Free energy of the Ising model with four-spin terms on the square lattice

The infinite square lattice has a site at each integer (x,y). Bonds join sites that differ by (1,0) or (0,1). Each site has a spin + or −, and δᵢⱼ is 1 for equal spins and 0 otherwise. Likewise tᵢⱼₖₗ = 1 marks four spins whose product is +. The Boltzmann weight has a factor (2/3)^δᵢⱼ for each bond and (4/3)^(tᵢⱼₖₗ) for each set of four sites that form a ring of bonds. Z sums these weights on a box of N sites with free boundaries. Bound p = lim (ln Z)/N, which is −βf per site.

Bounds are rounded outwards (lower ones down, upper ones up). Gaps and percentages come from the printed numbers.

The best product state found is uniform. By Gibbs–Bogoliubov, p is at least any state's entropy plus its mean log weight, here ln 2 + ln(2/3) + (1/2) ln(4/3), so p ≥ 0.4315.

Order the sites by y, then x, and write the weight as a product of one factor W per site, which depends on that site and on a few earlier ones, its shield. Summing over the last site turns its W into a number R(shield), and so on backwards, so each site multiplies Z by between min R and max R. Moving a positive factor from some sites in one W to their translates in another leaves p unchanged, and can make R more even. Site 0 is the origin, and its shield is the first k of 1, 2, … = (−1,0), (0,−1), (−1,−1), (1,−1), (2,−1), (3,−1), (−2,0), (4,−1), (−3,0), (5,−1), (−4,0), (6,−1), (−5,0). Shield states are listed up to reversing all spins.

With nothing moved, only the sites that interact with site 0 matter.
W = (2/3)^(δ₀₁ + δ₀₂) · (4/3)^(t₀₁₂₃), so R(+++) = 16/27 + 1 = 43/27, R(++−) = 4/9 + 4/3 = 16/9, R(+−+) = R(+−−) = 2/3 + 8/9 = 14/9.
Hence 14/9 ≤ e^p ≤ 16/9, and 0.441 ≤ p ≤ 0.576.

At k = 3, move factors from 1,3 to 0,2 and 2,3 to 0,1.
W = (2/3)^(δ₀₁ + δ₀₂) · (4/3)^(t₀₁₂₃) · (15/16)^(δ₀₁ + δ₀₂ − δ₁₃ − δ₂₃), so R(+++) = 16/27 + 256/225 = 1168/675, R(++−) = 25/64 + 4/3 = 331/192, R(+−+) = R(+−−) = 2/3 + 8/9 = 14/9.
Hence 14/9 ≤ e^p ≤ 1168/675, and 0.441 ≤ p ≤ 0.549.

At k = 4, move factors from 1,2 to 0,4; 1,3 to 0,2; 2,3 to 0,1 and 2,4 to 1,0.
W = (2/3)^(δ₀₁ + δ₀₂) · (4/3)^(t₀₁₂₃) · (21/19)^(δ₀₄ − δ₁₂) · (25/27)^(δ₀₂ − δ₁₃) · (15/16)^(δ₀₁ − δ₂₃) · (47/48)^(δ₀₁ − δ₂₄), so R(++++) = 1.657, R(+++−) = 1.677, R(++−+) = 0.386 + 1.232 = 1.618, R(++−−) = 1.675, R(+−++) = 1.619, R(+−+−) = 0.675 + 1.003 = 1.678, R(+−−+) = 1.620, R(+−−−) = 1.632.
Hence, rounding outwards, 1.617 ≤ e^p ≤ 1.679, and 0.480 ≤ p ≤ 0.519.

At k = 5, move factors from 1,2 to 0,4; 1,3 to 0,2; 1,4 to 0,5; 2,3 to 0,1 and 2,4 to 1,0.
W = (2/3)^(δ₀₁ + δ₀₂) · (4/3)^(t₀₁₂₃) · (39/35)^(δ₀₄ − δ₁₂) · (15/16)^(δ₀₁ + δ₀₂ − δ₁₃ − δ₂₃) · (40/41)^(δ₀₅ − δ₁₄) · (37/38)^(δ₀₁ − δ₂₄), so R(+++++) = 1.667, R(++++−) = 1.656, R(+++−+) = 1.643, R(+++−−) = 0.518 + 1.110 = 1.628, R(++−++) = 1.650, R(++−+−) = 1.629, R(++−−+) = 1.666, R(++−−−) = 1.642, R(+−+++) = 1.634, R(+−++−) = 1.630, R(+−+−+) = 0.6504 + 1.0172 ≈ 1.668, R(+−+−−) = 1.659, R(+−−++) = 1.648, R(+−−+−) = 1.655, R(+−−−+) = 1.630, R(+−−−−) = 1.633.
Hence, rounding outwards, 1.627 ≤ e^p ≤ 1.668, and 0.486 ≤ p ≤ 0.512.

Next, arbitrary moved factors are optimized for each side separately, the lower one by a local search. The upper bound is then the Markov entropy decomposition, which replaces the entropy per site by that of a site given its shield. Gaps are relative to Δ = p − 0.4315, the gain over uniformly random states, which is 0.0675 at the midpoint of the best bounds.
k | shield states | p ≥ | p ≤ | gap/Δ | time
3 | 4 | 0.441 | 0.546 | 156% | 0.07 s
4 | 8 | 0.484 | 0.513 | 43% | 0.09 s
5 | 16 | 0.4949 | 0.5037 | 13% | 0.1 s
6 | 32 | 0.4967 | 0.5025 | 8.6% | 0.1 s
7 | 64 | 0.4977 | 0.5004 | 4.0% | 0.1 s
9 | 256 | 0.49862 | 0.49942 | 1.2% | 0.2 s
11 | 1,024 | 0.49887 | 0.49914 | 0.40% | 0.9 s
13 | 4,096 | 0.498962 | 0.499045 | 0.12% | 24 s

Adding (1,−1) at k = 4 divides the gap by 3.6, while adding (3,−1) at k = 6 removes 34% of it. At k = 9, the upper bound is 0.576 with nothing moved, no better with one-site factors, 0.50518 with pairs, no better with triples, 0.49948 with four-site factors and 0.49942 with all.

The local distribution that attains the k = 13 upper bound has, uncertified, ⟨δᵢⱼ⟩ = 0.352 and ⟨tᵢⱼₖₗ⟩ = 0.631, against 0.500 and 0.500 in the product state. With the weight (4/3)^(tᵢⱼₖₗ) changed to w^(tᵢⱼₖₗ), w = 200/153 gives p ≤ 0.486618 and w = 34/25 gives p ≤ 0.511593. As p is convex in ln w, with slope ⟨tᵢⱼₖₗ⟩, chords to p ≥ 0.498962 prove 0.623 ≤ ⟨tᵢⱼₖₗ⟩ ≤ 0.638, averaged over rings.